Raising a lower bound with cutting planes, one fixed square at a time: 6 electrons in 6 orbitals of the molecule B1CCN1 with its B–N bond stretched to 2.00 Å

The molecule C₂H₆BN (SMILES B1CCN1, with its heavy atoms numbered from the left), with its B–N bond stretched from 1.38 to 2.00 Å. Bond lengths in Å: B–C2 1.57; B–H5 1.15. We keep 6 electrons in 6 delocalized RHF/6-31G orbitals, named by their main parts, and freeze the other 24. Filled in the mean field: 1 = σ(B–C2) + σ(B–H5), 2 = σ(B–C2) − σ(B–H5), 3 = sp(N). Empty: 4 = p(B), 5 = σ*(B–C2) + σ*(B–H5), 6 = σ*(B–C2) − σ*(B–H5).

Let a_p and b_p remove an up and a down electron from orbital p, and E_pq = a_p†a_q + b_p†b_q. Then H = Σ h_pq E_pq + ½ Σ (pq|rs) (E_pq E_rs − δ_qr E_ps) is defined by these rounded integrals, with h_pq = h_qp and (pq|rs) = (qp|rs) = (rs|pq). Any others are set to zero. That can drop small repulsion integrals, apart from their mean field, which we add to h. With that and the rounding, this H is only a model of the active space. Energies are in millihartree.
h11 = −2423, h22 = −2291, h33 = −2036, h44 = −1918, h55 = −1600, h66 = −1402, h12 = −39, h15 = −122, h16 = −20, h23 = −16, h25 = 5, h26 = −126, h34 = −17, h56 = −12
(11|11) = 503, (11|22) = 463, (11|33) = 209, (11|44) = 422, (11|55) = 471, (11|66) = 461, (22|22) = 502, (22|33) = 207, (22|44) = 404, (22|55) = 450, (22|66) = 497, (33|33) = 728, (33|44) = 244, (33|55) = 207, (33|66) = 221, (44|44) = 474, (44|55) = 402, (44|66) = 428, (55|55) = 470, (55|66) = 457, (66|66) = 530
(12|12) = 149, (14|14) = 52, (15|15) = 88, (16|16) = 46, (24|24) = 18, (25|25) = 75, (26|26) = 98, (34|34) = 17, (45|45) = 46, (46|46) = 17, (56|56) = 113
(11|12) = 46, (11|15) = 28, (11|23) = 13, (11|25) = −24, (11|26) = 24, (11|34) = 24, (11|56) = 28, (22|12) = −39, (22|16) = 16, (22|23) = 14, (22|25) = 25, (22|34) = 23, (22|56) = −41, (33|12) = 16, (33|15) = 10, (33|23) = −22, (33|26) = 26, (33|34) = −78, (33|56) = 15, (44|15) = 75, (44|26) = 75, (44|34) = 27, (55|12) = 19, (55|15) = 11, (55|23) = 12, (55|25) = −12, (55|34) = 22, (66|12) = −31, (66|15) = 14, (66|16) = 23, (66|23) = 13, (66|25) = 27, (66|26) = 29, (66|34) = 24, (66|56) = −36
(12|15) = −18, (12|16) = −25, (12|25) = −75, (12|26) = 11, (12|56) = 118, (14|24) = −12, (14|45) = 47, (15|16) = 12, (15|26) = 67, (15|56) = −10, (16|25) = 49, (16|26) = −10, (16|56) = −35, (24|46) = 14, (25|26) = −20, (25|56) = −76, (26|56) = 25

E₀ is the lowest energy of this finite-basis H for 6 electrons with total spin 0. ⟨H⟩ is linear in the moments γ_pq = ⟨E_pq⟩ and Γ(pq|rs) = ⟨E_pq E_rs⟩ − δ_qr γ_ps, the spin-free one- and two-electron reduced density matrices (RDMs). As H is real, we can take the state to be real, with γ_pq = γ_qp and Γ(pq|rs) = Γ(rs|pq) = Γ(qp|sr). Minimizing ⟨H⟩ over all values of the moments that meet a chosen set of necessary conditions is a semidefinite program, and gives a lower bound (the variational 2-RDM method, or bootstrap).

Our operators are the excitations E_pq, the triplet excitations M_pq = √6 b_p†a_q, the singlet pairs S_pq = b_q a_p + b_p a_q, the triplet pairs T_pq = √6 a_q a_p, the hole pairs S† and T†, and c_p = √2 a_p and c†. The square roots only clear fractions. Averaging a state over all directions of its spin leaves γ and Γ unchanged, so we always do so, for trial states too. Then γ and Γ determine the averages of our operators' products, through ⟨a_p†a_q⟩ = γ_pq/2, ⟨a_p†b_r†b_s a_q⟩ = [2Γ(pq|rs) + Γ(ps|rq)]/6 and ⟨a_p†a_r†a_s a_q⟩ = [Γ(pq|rs) − Γ(ps|rq)]/6, and the same with a and b exchanged.

The N-representability conditions that we impose are:
- Sum rules, two for the number of electrons and one for the total spin: Σ γ_pp = 6, Σ_r Γ(pq|rr) = 5γ_pq and Σ_r Γ(pr|rq) = −γ_pq.
- The square O†O has ⟨O†O⟩ ≥ 0 for every real combination O of the operators in a chosen basis, so that their moment matrix ⟨A†B⟩ is positive semidefinite. It has a block for each type of operator, and the constant 1 counts as type E. Complete blocks give the P (S, T), Q (S†, T†) and G (E, M) conditions.

For a cubic operator O, the three-body terms cancel in the anticommutator {O†, O} = O†O + OO†, which we take as its square. So ⟨{O†, O}⟩ ≥ 0 is one more condition on the same moments (Erdahl). Cubic operators in the basis get blocks of their own, with entries ⟨{A†, B}⟩. The blocks Ec and Ma hold the products E_pq c_r (spin 1/2) and M_pq a_r (spin 3/2), and if complete they give the T2 condition. Sc and Ta hold S_pq c_r (spin 1/2) and T_pq a_r (spin 3/2), and give T1. Not all are independent, as S_pq c_r + S_qr c_p + S_rp c_q = 0.

This H is small enough to diagonalize, so we do that first. To make a trial state, we take the main kets of the exact lowest state, and optimize and round their amplitudes. This trial state, which we don't normalize, gives an upper bound. In its kets, pq creates the singlet pair a_p†b_q† + a_q†b_p†, and pp creates a_p†b_p†.
ψ = 1000|11 22 33⟩ − 51|11 33 55⟩ − 51|22 33 55⟩ − 48|11 33 66⟩ − 44|22 33 44⟩ + 31|12 33 56⟩ − 20|22 33 66⟩ + 13|11 33 56⟩ − 12|11 22 44⟩ − 12|12 33 44⟩ − 8|11 33 44⟩ − 7|15 26 33⟩ − 7|22 33 56⟩ + 6|33 55 66⟩ + 5|11 22 34⟩ − 5|12 33 66⟩ − 3|15 33 44⟩ + 3|33 44 55⟩ + 2|12 33 55⟩ + 2|26 33 44⟩ + 2|33 44 66⟩ + |15 33 66⟩ − |26 33 55⟩
Its energy is U ≈ −8574.980, and its correlation energy, counted from its first ket, is 26. The orbitals hold 1.98, 1.98, 2.00, 0.00, 0.02 and 0.01 electrons, each rounded separately. By the gap we mean U minus the lower bound, and by a gain or loss a rise or fall of the lower bound. We also use E₀ to judge our progress and decide when to stop.

We start with every linear and quadratic operator in the basis. The bound is then −8576.216.

Instead of enlarging the basis, we now add cutting planes: single conditions ⟨{O†, O}⟩ ≥ 0, in which O has up to 5 terms with fixed coefficients. The most violated cut on a few operators is the lowest eigenvector of their moment matrix at the minimizer. We also try 1 − θ times that matrix plus θ times the trial state's, which favours an O that nearly annihilates ψ. The eigenvectors are scaled and rounded to integers.

If the square averages to −v at the minimizer and to s in ψ, then moving the minimizer a fraction v/(v + s) of the way to ψ satisfies the cut. So its gain has the ceiling gap × v/(v + s). At each step we search the cubic operators for small sets that give a violated cut, and shortlist up to ten by cheap estimates that use ψ. We make their cuts for θ = 0, 0.5, 0.8 and 0.95, and discard any that the minimizer satisfies. We try the rest by solving again, and keep the best. Those that we show or work through are picked afterwards: the winner, and a random sample that favours cuts from the same set. Choices are made before rounding, and ties or very near ties are broken arbitrarily. Gains, losses and computed bounds follow from the rounded gaps, so a very small gain or loss shows as zero. Moments, matrix entries, weights and other diagnostics are each rounded from unrounded values, so they can disagree in the last digits, or show as zero when small. Numbers are computed in floating point unless they are called proved. Proved bounds are rounded outwards, and the windows between them come from the printed numbers, as do percentages. By the minimizer we mean the optimal moments, taken near their analytic centre if they aren't unique.

The dual solution is a certificate: it writes ⟨H⟩ as the bound plus nonnegative terms, such as weighted squares. A term's slack is its value in ψ, so the slacks add up to the gap and show where the bound, or ψ, falls short. In a tight certificate, an operator's square can therefore have a large weight only if the operator nearly annihilates ψ. A certificate's split into squares isn't unique, so squares that we quote in different places can come from different splits.

Step 1. The gap is 1.236. We try 13 cuts, and show 6.
The minimizer has Γ(15|51) = −0.0046 (−0.0063 in ψ; coefficient 88 in ⟨H⟩, counting every term with this moment). For A = M11a5 and B = M21a6,
⟨{A†, A}⟩ = 3γ11 − 3Γ(11|11) − Γ(11|55) − 2Γ(15|51) = 0.00266
⟨{A†, B}⟩ = −2Γ(12|65) − Γ(15|62) = 0.01693, ⟨{B†, B}⟩ = 3γ22 − 2Γ(11|22) + Γ(11|66) − Γ(12|21) − Γ(16|61) − 2Γ(22|66) − Γ(26|62) = 0.038
In ψ, these entries are 0.01237; 0.0178, 0.0417.
θ | O | ⟨{O†, O}⟩ | in ψ | ceiling | gain
0 | 3A − B | −0.040 | 0.046 | 0.57 | 0.075
0.5 | 2A − B | −0.019 | 0.020 | 0.60 | 0.073
0 | 4 M11a2 + M62a6 | −0.044 | 0.0023 | 1.17 | 0.030
0.95 | 4 M11a5 − 2 M21a6 − M21a5 | −0.10 | 0.064 | 0.75 | 0.105
0.5 | 3 M11a6 + 2 M12a5 | −0.052 | 0.024 | 0.85 | 0.163
0 | 14 S12c4 + S56c4 | −0.89 | 0.41 | 0.85 | 0.063
We keep the square of 3 M11a6 + 2 M12a5. Since M12a5 puts an electron into the nearly full σ(B–C2) + σ(B–H5), and its adjoint puts an electron into the nearly full σ(B–C2) − σ(B–H5), both nearly annihilate ψ, and its square averages to only 0.031 there.

Step 2. The gap is 1.073. We try 19 cuts, and show 5.
Terms with most slack, taking at most one from each block: the square of E56 + 0.9 E12 − 0.87 E25 + 0.4 E21 + … with weight 46 has 0.22; the square of M11a6 + 0.67 M12a5 with weight 58 has 0.15; the square of T16 + 0.98 T25 + 0.41 T15 − 0.07 T56 + … with weight 72 has 0.09.
The minimizer has Γ(55|55) = 0.0130 (0.0103 in ψ) and Γ(55|66) = 0.0081 (0.0054 in ψ). For A = M55a6 and B = M11a6,
⟨{A†, A}⟩ = 3γ55 − 3Γ(55|55) − Γ(55|66) − 2Γ(56|65) = −0.0009
⟨{A†, B}⟩ = −Γ(11|55) − 2Γ(15|51) = −0.00254, ⟨{B†, B}⟩ = 3γ11 − 3Γ(11|11) − Γ(11|66) − 2Γ(16|61) = 0.011
In ψ, these entries are 0.00064; −0.0032, 0.0181.
θ | O | ⟨{O†, O}⟩ | in ψ | ceiling | gain
0 | 4A + B | −0.024 | 0.0027 | 0.96 | 0.013
0.5 | 5A + B | −0.037 | 0.0021 | 1.02 | 0.013
0.95 | 5 M11a6 + 4 M12a5 − M12a6 | −0.019 | 0.043 | 0.33 | 0.007
0 | 2 M11a6 + 2 M12a5 − 2 M12a6 − M21a6 − M22a6 | −0.051 | 0.030 | 0.68 | 0.041
0 | 3 M11a6 + 3 M12a5 − 3 M22a6 − M12a6 | −0.072 | 0.10 | 0.45 | 0.026
We keep the square of 2 M11a6 + 2 M12a5 − 2 M12a6 − M21a6 − M22a6. Since M21a6 takes an electron from the nearly empty orbital 6, and its adjoint puts an electron into the nearly full σ(B–C2) + σ(B–H5), both nearly annihilate ψ, and its square averages to only 0.042 there.

Step 3. The gap is 1.032. We try 21 cuts, and show 6.
The minimizer has Γ(55|55) = 0.0128 (0.0103 in ψ) and Γ(15|51) = −0.0042 (−0.0063 in ψ; coefficient 88 in ⟨H⟩). For A = M51a5, B = M62a5 and C = M52a5,
⟨{A†, A}⟩ = 3γ55 − Γ(11|55) − 2Γ(15|51) − 3Γ(55|55) = 0.0075
⟨{A†, B}⟩ = −2Γ(12|65) − Γ(15|62) = 0.01454, ⟨{B†, B}⟩ = 3γ66 + Γ(22|55) − 2Γ(22|66) − Γ(25|52) − Γ(26|62) − 2Γ(55|66) − Γ(56|65) = 0.0245
⟨{A†, C}⟩ = −Γ(12|55) − 2Γ(15|52) = 0.0009, ⟨{B†, C}⟩ = 3γ56 − 2Γ(22|56) − Γ(25|62) − 3Γ(55|56) = −0.0069, ⟨{C†, C}⟩ = 3γ55 − Γ(22|55) − 2Γ(25|52) − 3Γ(55|55) = 0.012
In ψ, these entries are 0.01264; 0.017766, 0.02917; 0.000827, −0.007365, 0.0184.
θ | O | ⟨{O†, O}⟩ | in ψ | ceiling | gain
0 | 3A − 2B − C | −0.030 | 0.0012 | 0.99 | 0.024
0.95 | 13A − 9B − 4C | −0.55 | 0.020 | 1.00 | 0.022
0.95 | 5 M11a2 + M62a6 | −0.047 | 0.0030 | 0.97 | 0.015
0.5 | 6 M11a5 + 5 M11a6 + 4 M12a5 − 2 M21a6 | −0.22 | 0.041 | 0.87 | 0.080
0.8 | 21 M13a4 + M41a3 | −1.2 | 0.47 | 0.74 | 0.019
0.8 | 14 S12c4 − 13 S13c4 + S56c4 | −0.56 | 0.56 | 0.52 | 0.004
We keep the square of 6 M11a5 + 5 M11a6 + 4 M12a5 − 2 M21a6.

Step 4. The gap is 0.952. We try 21 cuts, and show 6.
Slack in each block or other part of the certificate, leaving out any that rounds to zero: E 0.26, M 0.22, S 0.08, S† 0.12, T 0.09, cuts 0.18.
The minimizer has Γ(22|55) = 0.012 (0.015 in ψ) and Γ(11|55) = 0.011 (0.016 in ψ). For A = S25c1 and B = S15c2,
⟨{A†, A}⟩ = 4 − 2γ11 − 2γ22 − 2γ55 + Γ(11|22) + Γ(11|55) + 2Γ(22|55) + 2Γ(25|52) = −0.0002
⟨{A†, B}⟩ = −2 + γ11 + γ22 + γ55 − Γ(11|55) + Γ(12|21) − Γ(15|51) − Γ(22|55) − Γ(25|52) = 0.0035, ⟨{B†, B}⟩ = 4 − 2γ11 − 2γ22 − 2γ55 + Γ(11|22) + 2Γ(11|55) + 2Γ(15|51) + Γ(22|55) = 0.004
In ψ, these entries are 0.00266; 0.004538, 0.008424.
θ | O | ⟨{O†, O}⟩ | in ψ | ceiling | gain
0 | 2A − B | −0.011 | 0.0009 | 0.88 | 0.007
0.95 | 5A − 3B | −0.074 | 0.0062 | 0.88 | 0.007
0.5 | 4 M11a2 − 2 M61a5 − M11a6 + M21a5 + M52a5 | −0.063 | 0.021 | 0.71 | 0.049
0 | 4 M11a2 + 3 M62a6 − 2 M11a6 + 2 M21a5 + 2 M52a5 | −0.12 | 0.047 | 0.68 | 0.043
0.8 | 10 M11a2 − 2 M61a5 − M11a6 + M21a5 | −0.16 | 0.016 | 0.87 | 0.019
0.5 | 4 M11a2 − M11a6 + M21a5 + M62a6 | −0.044 | 0.011 | 0.76 | 0.025
We keep the square of 4 M11a2 − 2 M61a5 − M11a6 + M21a5 + M52a5.

Step 5. The gap is 0.903. We try 26 cuts, and show 9.
The minimizer has γ44 = 0.0065 (0.0049 in ψ) and Γ(22|55) = 0.012 (0.015 in ψ). For A = T14a6, B = T24a5 and C = T24a6,
⟨{A†, A}⟩ = 6 − 3γ11 − 3γ44 − 3γ66 + Γ(11|44) + Γ(11|66) − Γ(14|41) − Γ(16|61) + Γ(44|66) − Γ(46|64) = 0.015633
⟨{A†, B}⟩ = Γ(12|65) − Γ(15|62) = −0.01903, ⟨{B†, B}⟩ = 6 − 3γ22 − 3γ44 − 3γ55 + Γ(22|44) + Γ(22|55) − Γ(24|42) − Γ(25|52) + Γ(44|55) − Γ(45|54) = 0.0228
⟨{A†, C}⟩ = −3γ12 + Γ(12|44) + Γ(12|66) − Γ(14|42) − Γ(16|62) = −0.00103, ⟨{B†, C}⟩ = −3γ56 + Γ(22|56) − Γ(25|62) + Γ(44|56) − Γ(45|64) = 0.00777, ⟨{C†, C}⟩ = 6 − 3γ22 − 3γ44 − 3γ66 + Γ(22|44) + Γ(22|66) − Γ(24|42) − Γ(26|62) + Γ(44|66) − Γ(46|64) = 0.0146
In ψ, these entries are 0.02421; −0.021853, 0.02329; −0.00043, 0.00807, 0.0221.
θ | O | ⟨{O†, O}⟩ | in ψ | ceiling | gain
0 | 5A + 5B − 2C | −0.067 | 0.030 | 0.62 | 0.032
0.5 | 3A + 3B − C | −0.022 | 0.010 | 0.62 | 0.035
0.8 | 8A + 8B − 3C | −0.17 | 0.075 | 0.63 | 0.033
0.95 | 8B + 7A − 3C | −0.10 | 0.059 | 0.57 | 0.013
0.8 | 3 M11a6 + 3 M12a5 − 2 M11a2 − M22a5 − M22a6 | −0.040 | 0.019 | 0.61 | 0.033
0.8 | 5 M12a5 + 4 M11a6 − 2 M22a5 − 2 M22a6 + M21a5 | −0.089 | 0.039 | 0.63 | 0.052
0.8 | 21 M13a4 + M41a3 | −1.0 | 0.47 | 0.61 | 0.016
0 | 5 T13a6 + 5 T23a5 + 2 T13a5 | −0.067 | 0.030 | 0.62 | 0.032
0.8 | 7 T14a5 + 6 T24a6 − 4 T24a5 − 3 T14a6 | −0.22 | 0.022 | 0.82 | 0.026
We keep the square of 5 M12a5 + 4 M11a6 − 2 M22a5 − 2 M22a6 + M21a5.

Step 6. The gap is 0.851. We try 17 cuts, and show 7.
The minimizer has Γ(22|55) = 0.011 (0.015 in ψ). For A = T23a5, B = T13a6 and C = T13a5,
⟨{A†, A}⟩ = 6 − 3γ22 − 3γ33 − 3γ55 + Γ(22|33) + Γ(22|55) − Γ(23|32) − Γ(25|52) + Γ(33|55) − Γ(35|53) = 0.0147
⟨{A†, B}⟩ = Γ(12|65) − Γ(15|62) = −0.01898, ⟨{B†, B}⟩ = 6 − 3γ11 − 3γ33 − 3γ66 + Γ(11|33) + Γ(11|66) − Γ(13|31) − Γ(16|61) + Γ(33|66) − Γ(36|63) = 0.0241
⟨{A†, C}⟩ = −3γ12 + Γ(12|33) + Γ(12|55) − Γ(13|32) − Γ(15|52) = 0.0012, ⟨{B†, C}⟩ = −3γ56 + Γ(11|56) − Γ(15|61) + Γ(33|56) − Γ(35|63) = −0.0084, ⟨{C†, C}⟩ = 6 − 3γ11 − 3γ33 − 3γ55 + Γ(11|33) + Γ(11|55) − Γ(13|31) − Γ(15|51) + Γ(33|55) − Γ(35|53) = 0.0156
In ψ, these entries are 0.02421; −0.02185, 0.02329; 0.00043, −0.00807, 0.022.
θ | O | ⟨{O†, O}⟩ | in ψ | ceiling | gain
0 | 6A + 5B + 2C | −0.084 | 0.080 | 0.44 | 0.018
0.5 | 3B + 3A + C | −0.020 | 0.010 | 0.57 | 0.023
0.95 | 9B + 8A + 3C | −0.10 | 0.072 | 0.49 | 0.007
0.5 | 12 E44c4 − 4 E11c4 + 4 E33c4 − 3 E55c4 + E41c1 | −0.32 | 0.49 | 0.34 | 0.018
0.95 | 19 T23a6 + 12 T13a5 + T13a6 − T23a5 | −0.32 | 0.007 | 0.83 | 0.004
0.95 | 19 T14a5 + 12 T24a6 + T14a6 − T24a5 | −0.32 | 0.007 | 0.83 | 0.004
0.5 | 3 T14a6 + 3 T24a5 − T24a6 | −0.020 | 0.010 | 0.57 | 0.023
We keep the square of 3 T13a6 + 3 T23a5 + T13a5.

Step 7. The gap is 0.828. We try 14 cuts, and show 6.
The minimizer has Γ(55|55) = 0.0124 (0.0103 in ψ) and Γ(55|66) = 0.0083 (0.0054 in ψ). For A = M55a6 and B = M11a6,
⟨{A†, A}⟩ = 3γ55 − 3Γ(55|55) − Γ(55|66) − 2Γ(56|65) = −0.0005
⟨{A†, B}⟩ = −Γ(11|55) − 2Γ(15|51) = −0.0031, ⟨{B†, B}⟩ = 3γ11 − 3Γ(11|11) − Γ(11|66) − 2Γ(16|61) = 0.013
In ψ, these entries are 0.00064; −0.0032, 0.0181.
θ | O | ⟨{O†, O}⟩ | in ψ | ceiling | gain
0 | 4A + B | −0.020 | 0.0027 | 0.73 | 0.011
0.5 | 5A + B | −0.031 | 0.0021 | 0.78 | 0.012
0.95 | 3 M51a5 − 2 M62a5 − M41a4 − M44a5 − M61a5 | −0.041 | 0.0019 | 0.79 | 0.022
0.95 | 14 M51a5 − 9 M62a5 − 5 M41a4 − 4 M61a5 | −0.70 | 0.035 | 0.79 | 0.016
0.5 | 3 M51a5 − 2 M62a5 − M61a5 | −0.025 | 0.0016 | 0.78 | 0.013
0 | 13 S12c4 − 5 S13c4 + 3 S11c4 − 2 S22c4 + S56c4 | −0.73 | 0.35 | 0.56 | 0.025
We keep the square of 13 S12c4 − 5 S13c4 + 3 S11c4 − 2 S22c4 + S56c4. To see why S12c4 and S56c4 go together, note that (S12c4)†|12 33 56⟩ = −2 (S56c4)†|11 22 33⟩ and (S12c4)†|15 26 33⟩ = (S56c4)†|11 22 33⟩. In ψ, |12 33 56⟩, |15 26 33⟩ and |11 22 33⟩ have amplitudes 31, −7 and 1000, so they cancel in the adjoint of S12c4 + 0.069 S56c4. Its square averages to 0.0021 in ψ, against 0.021 for S12c4 alone.

Step 8. The gap is 0.803. We try 16 cuts, and show 7.
Terms with most slack: the square of M11a6 + M12a5 − M12a6 − 0.5 M21a6 + … with weight 12 has 0.09; the square of E25 + 0.55 E16 − 0.47 E56 − 0.36 E12 + … with weight 88 has 0.07.
The minimizer has Γ(55|55) = 0.0124 (0.0103 in ψ) and Γ(15|51) = −0.0044 (−0.0063 in ψ; coefficient 88 in ⟨H⟩). For A = M51a5, B = M62a5 and C = M44a5,
⟨{A†, A}⟩ = 3γ55 − Γ(11|55) − 2Γ(15|51) − 3Γ(55|55) = 0.0082
⟨{A†, B}⟩ = −2Γ(12|65) − Γ(15|62) = 0.01587, ⟨{B†, B}⟩ = 3γ66 + Γ(22|55) − 2Γ(22|66) − Γ(25|52) − Γ(26|62) − 2Γ(55|66) − Γ(56|65) = 0.0253
⟨{A†, C}⟩ = −2Γ(14|45) − Γ(15|44) = 0.00149, ⟨{B†, C}⟩ = −2Γ(24|46) − Γ(26|44) = −0.00052, ⟨{C†, C}⟩ = 3γ44 − 3Γ(44|44) − Γ(44|55) − 2Γ(45|54) = 0.00211
In ψ, these entries are 0.01264; 0.01777, 0.0292; 0, 0, 0.00015.
θ | O | ⟨{O†, O}⟩ | in ψ | ceiling | gain
0 | 5A − 3B − 2C | −0.071 | 0.046 | 0.49 | 0.014
0.5 | 3A − 2C − 2B | −0.029 | 0.018 | 0.50 | 0.012
0.8 | 5C − 3A + 2B | −0.018 | 0.021 | 0.37 | 0.000
0 | 4 M51a5 − 2 M41a4 − 2 M44a5 − 2 M62a5 − M61a5 | −0.094 | 0.013 | 0.71 | 0.037
0.8 | 3 M51a5 − 2 M62a5 − M44a5 − M61a5 | −0.041 | 0.0017 | 0.77 | 0.030
0 | 3 M51a5 − 2 M62a5 − M61a5 | −0.031 | 0.0016 | 0.76 | 0.019
0.8 | 15 S25c1 − 4 S22c6 − 2 S55c2 − 2 S56c1 − S55c1 | −0.32 | 0.19 | 0.50 | 0.006
We keep the square of 4 M51a5 − 2 M41a4 − 2 M44a5 − 2 M62a5 − M61a5.

Step 9. The gap is 0.766. We try 23 cuts, and show 7.
The minimizer has Γ(14|14) = −0.095 (−0.087 in ψ; coefficient 52 in ⟨H⟩) and Γ(11|44) = 0.0024 (0.0015 in ψ). For A = M13a4 and B = M41a3,
⟨{A†, A}⟩ = 3γ11 − 2Γ(11|33) − 2Γ(11|44) − Γ(13|31) − Γ(14|41) + Γ(33|44) − Γ(34|43) = 0.0104
⟨{A†, B}⟩ = 3Γ(14|14) = −0.284, ⟨{B†, B}⟩ = 3γ44 + Γ(11|33) − 2Γ(11|44) − Γ(13|31) − Γ(14|41) − 2Γ(33|44) − Γ(34|43) = 5.95
In ψ, these entries are 0.01246; −0.2613, 5.95.
θ | O | ⟨{O†, O}⟩ | in ψ | ceiling | gain
0 | 19A + B | −1.1 | 0.52 | 0.52 | 0.023
0.5 | 20A + B | −1.3 | 0.48 | 0.56 | 0.026
0.8 | 21A + B | −1.4 | 0.47 | 0.57 | 0.027
0.95 | 22A + B | −1.5 | 0.48 | 0.58 | 0.027
0.5 | 12 E44c4 − 4 E11c4 + 4 E33c4 − 3 E55c4 + E41c1 | −0.37 | 0.49 | 0.33 | 0.018
0.95 | 6 M62a6 + 5 M52a5 | −0.036 | 0.0030 | 0.71 | 0.012
0.5 | 5 S25c1 − 3 S15c2 − S55c2 − S56c1 | −0.095 | 0.018 | 0.64 | 0.016
We keep the square of 21 M13a4 + M41a3. Note that M13a4|22 33 44⟩ = M41a3|11 22 33⟩. These kets have amplitudes −44 and 1000 in ψ, so they cancel in M13a4 + 0.044 M41a3. Its square averages to 0.0010 in ψ, against 0.012 for M13a4 alone.

Step 10. The gap is 0.739. We try 21 cuts, and show 6.
The minimizer has Γ(66|66) = 0.0069 (0.0055 in ψ) and Γ(55|66) = 0.0076 (0.0054 in ψ). For A = M65a6 and B = M11a5,
⟨{A†, A}⟩ = 3γ66 − Γ(55|66) − 2Γ(56|65) − 3Γ(66|66) = 0.00002
⟨{A†, B}⟩ = Γ(11|66) + 2Γ(16|61) = −0.00266, ⟨{B†, B}⟩ = 3γ11 − 3Γ(11|11) − Γ(11|55) − 2Γ(15|51) = 0.0093
In ψ, these entries are 0.000608; −0.002563, 0.01237.
θ | O | ⟨{O†, O}⟩ | in ψ | ceiling | gain
0 | 3A + B | −0.0065 | 0.0025 | 0.53 | 0.004
0.5 | 4A + B | −0.012 | 0.0016 | 0.65 | 0.005
0.95 | 5A + B | −0.017 | 0.0019 | 0.66 | 0.004
0.8 | 12 M21a2 + 4 M11a5 − 2 M21a6 − M21a5 | −0.14 | 0.12 | 0.40 | 0.002
0.8 | 5 M62a6 + 4 M52a5 | −0.021 | 0.0023 | 0.67 | 0.011
0 | 3 M61a6 + 3 M62a5 + 2 M55a6 + M52a6 + M61a5 | −0.033 | 0.011 | 0.55 | 0.020
We keep the square of 3 M61a6 + 3 M62a5 + 2 M55a6 + M52a6 + M61a5.

Step 11. The gap is 0.719. We try 19 cuts, and show 9.
The minimizer has Γ(66|66) = 0.0067 (0.0055 in ψ) and Γ(55|66) = 0.0072 (0.0054 in ψ). For A = M65a6, B = M11a6 and C = M12a5,
⟨{A†, A}⟩ = 3γ66 − Γ(55|66) − 2Γ(56|65) − 3Γ(66|66) = 0.00016
⟨{A†, B}⟩ = −Γ(11|56) − 2Γ(15|61) = 0.0008, ⟨{B†, B}⟩ = 3γ11 − 3Γ(11|11) − Γ(11|66) − 2Γ(16|61) = 0.0142
⟨{A†, C}⟩ = Γ(12|66) + 2Γ(16|62) = 0.0011, ⟨{B†, C}⟩ = Γ(12|65) − Γ(15|62) = −0.0202, ⟨{C†, C}⟩ = 3γ11 − 2Γ(11|22) − 2Γ(11|55) − Γ(12|21) − Γ(15|51) + Γ(22|55) − Γ(25|52) = 0.0314
In ψ, these entries are 0.00061; 0.00029, 0.01814; 0.00083, −0.02185, 0.0306.
θ | O | ⟨{O†, O}⟩ | in ψ | ceiling | gain
0 | 4A − 3B − 2C | −0.023 | 0.013 | 0.46 | 0.009
0.5 | 6A − 3B − 2C | −0.038 | 0.015 | 0.52 | 0.009
0.8 | 8A − 4B − 3C | −0.069 | 0.022 | 0.55 | 0.009
0.95 | 9A − 4B − 3C | −0.079 | 0.025 | 0.55 | 0.008
0.8 | 4 M65a6 + M11a5 + M21a2 | −0.014 | 0.0018 | 0.64 | 0.007
0 | 4 M11a5 + 3 M21a2 − 2 M21a6 − M21a5 | −0.053 | 0.062 | 0.33 | 0.019
0 | 3 M11a5 + 3 M21a2 − 2 M21a6 − M21a5 − M22a5 | −0.050 | 0.069 | 0.30 | 0.020
0 | 3 M65a6 + M11a5 | −0.0067 | 0.0025 | 0.52 | 0.005
0.5 | 5 M62a6 + 4 M52a5 | −0.023 | 0.0023 | 0.65 | 0.012
We keep the square of 3 M11a5 + 3 M21a2 − 2 M21a6 − M21a5 − M22a5.

Steps 12 to 17, showing only what we keep:
step | gap | θ | O | ⟨{O†, O}⟩ | in ψ | ceiling | gain
12 | 0.699 | 0 | 3 M11a2 − 3 M11a6 + 3 M65a6 − 2 M12a5 + M62a6 | −0.042 | 0.014 | 0.52 | 0.015
13 | 0.684 | 0.5 | 6 M12a5 − 5 M22a5 − 5 M22a6 + 3 M11a6 − 2 M21a6 | −0.11 | 0.006 | 0.65 | 0.015
14 | 0.669 | 0.5 | 10 S15c4 + 7 S26c4 + S11c4 − S22c4 − S25c4 | −0.10 | 0.11 | 0.32 | 0.009
15 | 0.660 | 0.8 | 6 M62a6 + 5 M52a5 | −0.022 | 0.0030 | 0.58 | 0.004
16 | 0.656 | 0 | 8 M11a6 + 7 M12a5 − 4 M12a6 − 3 M21a6 − 3 M22a5 | −0.10 | 0.059 | 0.41 | 0.017
17 | 0.639 | 0 | 6 M51a5 − 5 M62a5 − 2 M52a6 − 2 M61a5 | −0.088 | 0.030 | 0.48 | 0.017

With 17 cuts, the bound is −8575.602 and the gap is 0.622. We stop here to keep the program small. These are the cuts' weights in the final certificate, and what each is now worth:
step | gain when added | weight now | loss if removed now
1 | 0.163 | 0 | 0.000
2 | 0.041 | 0 | 0.000
3 | 0.080 | 0.46 | 0.050
4 | 0.049 | 1.4 | 0.023
5 | 0.052 | 0 | 0.000
6 | 0.023 | 2.9 | 0.034
7 | 0.025 | 0.13 | 0.106
8 | 0.037 | 0.89 | 0.015
9 | 0.027 | 0.047 | 0.063
10 | 0.020 | 0.95 | 0.009
11 | 0.020 | 0.34 | 0.004
12 | 0.015 | 0.92 | 0.028
13 | 0.015 | 0.32 | 0.028
14 | 0.009 | 0.20 | 0.013
15 | 0.004 | 0.38 | 0.007
16 | 0.017 | 0.39 | 0.026
17 | 0.017 | 0.35 | 0.017
Putting the cuts' terms into the basis instead (34 more operators), so that the solver can choose the coefficients, leaves a gap of 0.429.

For comparison, we can always take the most violated cut that we find, with θ = 0. To offset the factors √6, we divide the violations in blocks Ma and Ta by 1.5 before comparing them. That gives these cuts and gaps: 14 S12c4 + S56c4 → 1.173; 3 S25c1 − 2 S15c2 − S55c2 − S56c1 → 1.135; 7 S55c2 + 6 S56c1 − 4 S66c2 − 2 S44c2 + 2 S55c1 → 1.080; 4 S15c4 + 3 S26c4 − 2 S45c1 + S11c4 − S22c4 → 1.023; 4 M11a5 − 2 M21a6 − M21a5 → 0.959; 17 S11c5 − 10 S22c5 − 7 S12c5 + S44c5 → 0.902; 3 M11a6 + 3 M12a5 − 2 M11a2 − 2 M22a6 − M12a6 → 0.833; 6 M11a2 + 3 M62a6 + 2 M21a5 + 2 M52a5 + M12a5 → 0.777; 4 M12a5 − 4 M22a5 + 3 M11a6 − 3 M22a6 − 2 M21a6 → 0.723; 10 S12c4 − 5 S14c2 + 4 S11c4 − 3 S22c4 + S56c4 → 0.711. After as many cuts, the search above had 0.719.

Completing every cubic block would leave a gap of 0.026.

The sum-of-squares certificate for the conditions that we chose, rounded to rational numbers and verified in exact arithmetic, proves E₀ ≥ −8575.602.

With the trial state, we have proved −8575.602 ≤ E₀ ≤ −8574.979, a window of 0.623, or 2.4% of ψ's correlation energy. Our earlier diagonalization gave E₀ ≈ −8575.005, so the lower bound is off by 0.597 and the upper by 0.026.